Gap of an XYZ ferromagnet at its factorizing field on the centred square lattice

Spins ½ sit on the centred square lattice (each corner site has 4 axial bonds and 4 diagonal bonds; each centre site has 4 diagonal bonds). H sums a term h over the bonds: P + (1/2)Q, where P projects on |↑↑⟩ − 3|↓↓⟩ and Q on the singlet. Bound the least nonzero level Δ in the limit of large tori.

All bounds are rounded outwards (lower ones down, upper ones up). The percentage width comes from the printed bounds.

In Pauli matrices, h = 3/8 − (11/40)XX′ + (1/40)YY′ + (1/8)ZZ′ − (1/5)(Z + Z′). The two uniform products of |↑⟩ ± (√3/3)|↓⟩ have zero energy, and overlap by 1/2 per site.

Upper bounds. Call one ground state's spin 0 and the orthogonal spin 1. Then h gives 01 the energy 11/20 and 11 the energy 2/5, with amplitude 1/20 for 01 ↔ 10 and −√3/5 for 01 ↔ 11. Waves of a few flips become orthogonal to both ground states on large tori. One flip spread evenly over all sites costs 6 × 3/5 = 18/5. The normalized uniform waves of one flip on corner sites, one flip on centre sites, two on axial bonds and two on diagonal bonds have the matrix [[23/5,1/5,−2√6/5,−2√3/5], [1/5,11/5,0,−2√3/5], [−2√6/5,0,81/10,√2/10], [−2√3/5,−2√3/5,√2/10,6]], whose lowest level gives Δ ≤ 2.08. The best one-flip Bloch wave found gives Δ ≤ 2.19. Bloch waves of all configurations within 1, 2, 3 moves of one flip (8, 50, 323 per cell, 0.2 s) give 2.08, 2.07, 2.06, and 95.8% of the best one's weight is on single flips. Allowing up to 4 moves gains nothing in the first 3 digits.

Lower bounds come from H² ≥ γH. In H², products of disjoint bonds are ≥ 0, and adjacent ones obey {h,h′} ≥ −c(h + h′), with c set by the worse parity sector of three spins:
on ↑↑↑, ↓↓↑, ↓↑↓, ↑↓↓: h + h′ = [[4,−6,0,−6], [−6,23,−5,0], [0,−5,10,−5], [−6,0,−5,23]]/20, {h,h′} = [[8,−42,60,−42], [−42,180,−115,61], [60,−115,50,−115], [−42,61,−115,180]]/400, c = (−7 + 3√41)/40 ≤ 0.306
Also (1/2)h ≤ h² ≤ h. So the weakest bonds, the axial ones, are left with γ = 1/2 − 14 × 0.306 ≈ −3.8, which proves nothing.

Knabe's argument squares the star of bonds at each site, which counts each adjacent pair once and each h² twice. The star of 8 at corner sites has gap ≥ 0.497 and the star of 4 at centre sites has gap ≥ 0.421 (a root of 400x⁴ − 2680x³ + 5753x² − 4484x + 1056). Then the weakest bonds, the diagonal ones, are left with γ = 0.497 + 0.421 − 1 ≈ −0.082, which proves nothing.
The triangles of bonds have gap 17/20. Square each instead, correct the count of h², and pay c for the adjacent pairs left over. Then the weakest bonds, the axial ones, are left with γ = 2 × 0.85 − 1 − 10 × 0.306 ≈ −2.4, which proves nothing.

A semidefinite program instead splits H² − γH, sharing out its nearby products and each P and Q among clusters so that every cluster's operator is ≥ 0:
clusters added | shapes so far | unknown weights | Δ ≥ | seconds
three connected sites | 7 | 18 | fails (≈ −1.1) | 0.04
a site with its neighbours and all their mutual bonds | 9 | 54 | 1.40 | 6
loops of 3 and 4 sites | 10 | 58 | 1.40 | 6
all connected sets of 4 | 31 | 245 | 1.40 | 6
all connected sets of 5 | 123 | 1630 | 1.60 | 14
two loops with a common bond, up to 7 sites | 124 | 1644 | 1.67 | 14
Without the products of disjoint bonds, the last row would give 0.597.

So 1.67 ≤ Δ ≤ 2.06, a width of 19% of the upper bound.